A moment bootstrap for the Hubbard model with exchange on the diamond chain at n = 1

Spin-½ electrons move on an infinite one-dimensional lattice with sites A, B and C in each cell. Each cell's bonds, with the far end's cell offset in brackets, are A–B, A–C, B–A(1), C–A(1). Coordination numbers are 4 for A, and 2 for B and C.

  H = Σ_bonds [−t T_ij + J S_i·S_j] + Σ_sites (U/2) q_i²,

with T_ij = Σ_σ (c†_iσ c_jσ + h.c.), q_i = n_i − 1 and S_i the spin at i. Here t = 1, J = 1 and U = 6. There is n = 1 electron per site, and e is the ground-state energy per site. Which families of operators raise the lower bound on e most?

Bounds on e are rounded outwards (lower ones down, upper ones up). Gaps and percentages come from the rounded bounds.

For any operators O_a, the matrix ⟨O_a† O_b⟩ is positive semidefinite. The expectation values (moments) of a ground state averaged over the symmetries of H, particle–hole included, obey this. So the least energy of all symmetric moments that do, and that have the given density, is a lower bound, which a sum of squares certifies. Sites are named by position, so B1 is site B of cell 1. The equations of motion
  [c↑(A1), H] = −[c↑(B0) + c↑(C0) + c↑(B1) + c↑(C1)] + 6(n↓(A1) − ½) c↑(A1) + 0.5([S(B0) + S(C0) + S(B1) + S(C1)]·σ c(A1))↑,
  [c↑(B0), H] = −[c↑(A0) + c↑(A1)] + 6(n↓(B0) − ½) c↑(B0) + 0.5([S(A0) + S(A1)]·σ c(B0))↑
suggest which O to try, with σ the Pauli matrices.

Positive density matrices on single bonds, kept throughout, give e ≥ −2.3334. At that optimum the amplitudes g = ⟨c†_i↑ c_j↑⟩ around site A have Σg² = 4 × 0.400² ≈ 0.640, above Pauli's limit ⟨n↑⟩(1 − ⟨n↑⟩) = 0.500 × 0.500 ≈ 0.250. Operators are taken from windows: those of radius 0 to 6, counted in bonds, around the site A0 hold 1, 5, 7, 11, 13, 17 and 19 sites. Taking as O every c_i and c†_i in the largest window gives −1.9927. That optimum has Σg² = 4 × 0.227² ≈ 0.206. The site is empty, spin up, spin down or doubly occupied with probabilities 0.02724, 0.47276, 0.47276 and 0.02724, for which Cauchy–Schwarz allows 0.47276(√0.02724 + √0.02724)² ≈ 0.052, so no state has these moments. Adding b_iσ = (2n_i,−σ − 1)c_iσ gives −1.4813. With windows of radius 0, 1, 2, 3, 5 and 6 this bound is −2.3334, −1.5777, −1.4868, −1.4818, −1.4813 and −1.4813.

Upper bounds come from trial states. Uncorrelated sites, filled at random so as to minimize just the on-site terms, have energy 0. A Hartree–Fock state (local spins up to 0.46, a net spin of 0.17 per site) gives e ≤ −0.7014. Matrix-product states of bond dimension 16 and 40 give e ≤ −0.8669 and −0.8671, the last with Sᶻ = 1/2 per cell. A gap is the distance from a lower bound to −0.8671, relative to the energy 0.8671 gained over the uncorrelated sites.

Each round now tries every remaining family and keeps the best. One-site operators fill the window of radius 4, and the others that of radius 3, which has 12 bonds. Here a pair i, j is a bond; a triple i, j, k is any three connected sites; l is two bonds from i. Adjoints and all spin components are included. The 4-site ρ is the density matrix of the sites A0 B0 C0 A1. A ground state also has ⟨[H, O]⟩ = 0, which is tried for number-conserving O of low degree whose equation needs no new moments. Each entry is the rise of the rounded lower bound, in percent of the distance 0.6142 from −1.4813 to the upper bound, and 0 stands for anything under 0.05.
family | new moments at first | round 1 | round 2 | round 3 | round 4 | round 5
{n_i, n_i², S_i, c†_i c_j} | 114 | 35.2 | 0 | 0 | 0 | 0
{c_i c_i, c_i c_j} | 44 | 0 | 0 | 0 | 0 | 0
q_i c_j | 69 | 5.4 | 0.5 | 0.1 | 0.1 | 0.1
S_i c_j | 84 | 86.9 | kept | kept | kept | kept
c†_i c_j c_j | 69 | 0.8 | 0.2 | 0 | 0 | 0.1
S_i b_j | 84 | 75.8 | 1.9 | 0.7 | kept | kept
q_i q_j c_k | 365 | 0 | 0 | 0 | 0 | 0
c_i c_j c_k | 100 | 0 | 0 | 0 | 0 | 0
c†_i c_l | 118 | 0 | 0 | 0 | 0 | 0
S_i c_l | 117 | 5.8 | 8.7 | kept | kept | kept
4-site ρ | 156 | 56.3 | 5.2 | 0.1 | 0.2 | kept
⟨[H, O]⟩ = 0 | 0 | no equations | no equations | 0 | 0 | 0
Most of what S_i b_j offered in round 1 is also supplied by S_i c_j. Most of what 4-site ρ offered in round 1 is also supplied by S_i c_j.

In the ladder each row adds to those above it. The last columns are some uncertified means at one optimum. Sums and limits use their unrounded values.
added | moments | largest matrix | seconds for this solve alone | lower bound | gap | q_i² on A | q_i² on B and C | T_ij | S_i·S_j | Σg² | its Cauchy–Schwarz limit
bonds only | 8 | 4 | <0.1 | −2.3334 | 169% | 0.200 | 0.200 | 1.600 | −0.600 | 0.640 | 0.160
c_i | 13 | 19 | <0.1 | −1.9927 | 130% | 0.054 | 0.054 | 0.908 | −0.709 | 0.206 | 0.052
b_i | 35 | 38 | <0.1 | −1.4813 | 71% | 0.111 | 0.055 | 0.611 | −0.667 | 0.093 | 0.099
S_i c_j | 119 | 62 | <0.1 | −0.9473 | 9.2% | 0.121 | 0.067 | 0.557 | −0.345 | 0.077 | 0.106
S_i c_l | 313 | 98 | 0.3 | −0.8936 | 3.1% | 0.118 | 0.065 | 0.539 | −0.317 | 0.073 | 0.104
S_i b_j | 547 | 122 | 0.8 | −0.8896 | 2.6% | 0.118 | 0.066 | 0.537 | −0.317 | 0.072 | 0.104
4-site ρ | 679 | 122 | 1 | −0.8883 | 2.4% | 0.119 | 0.065 | 0.536 | −0.318 | 0.072 | 0.105
q_i c_j | 841 | 146 | 2 | −0.8875 | 2.4% | 0.119 | 0.065 | 0.535 | −0.317 | 0.071 | 0.105
all the others at once | 2089 | 236 | 14 | −0.8866 | 2.2% | 0.120 | 0.064 | 0.535 | −0.317 | 0.071 | 0.105
A spin with four neighbours has Σ_j S_i·S_j ≥ −1.5. In the row 'S_i c_j', site A holds a spin with probability 0.880, which allows −1.320, yet the sum is −1.378. The later rows respect this to 0.01 at that site.

From the bound −0.8875 after round 5, leaving out c_i costs 0.0246; S_i c_l costs 0.0216; b_i costs 0.0192; S_i c_j costs 0.0099; S_i b_j costs 0.0047; 4-site ρ costs 0.0014; q_i c_j costs 0.0008.

The gap 0.0195 of the best bound splits among the terms of H by the difference of their uncertified means:
term | coefficient per site | mean in the bound | in the best trial state | part of the gap
q_i² on A | 1 | 0.11976 | 0.11693 | −0.0028
q_i² on B and C | 2 | 0.06447 | 0.06294 | −0.0031
T_ij | −4/3 | 0.53455 | 0.52121 | 0.0178
S_i·S_j | 4/3 | −0.31688 | −0.31126 | 0.0075
These approximate parts add up to 0.0194.

Result: −0.8866 ≤ e ≤ −0.8671, a gap of 2.2%. The best mean-field energy found, −0.7014, is too high by 0.1657 to 0.1852.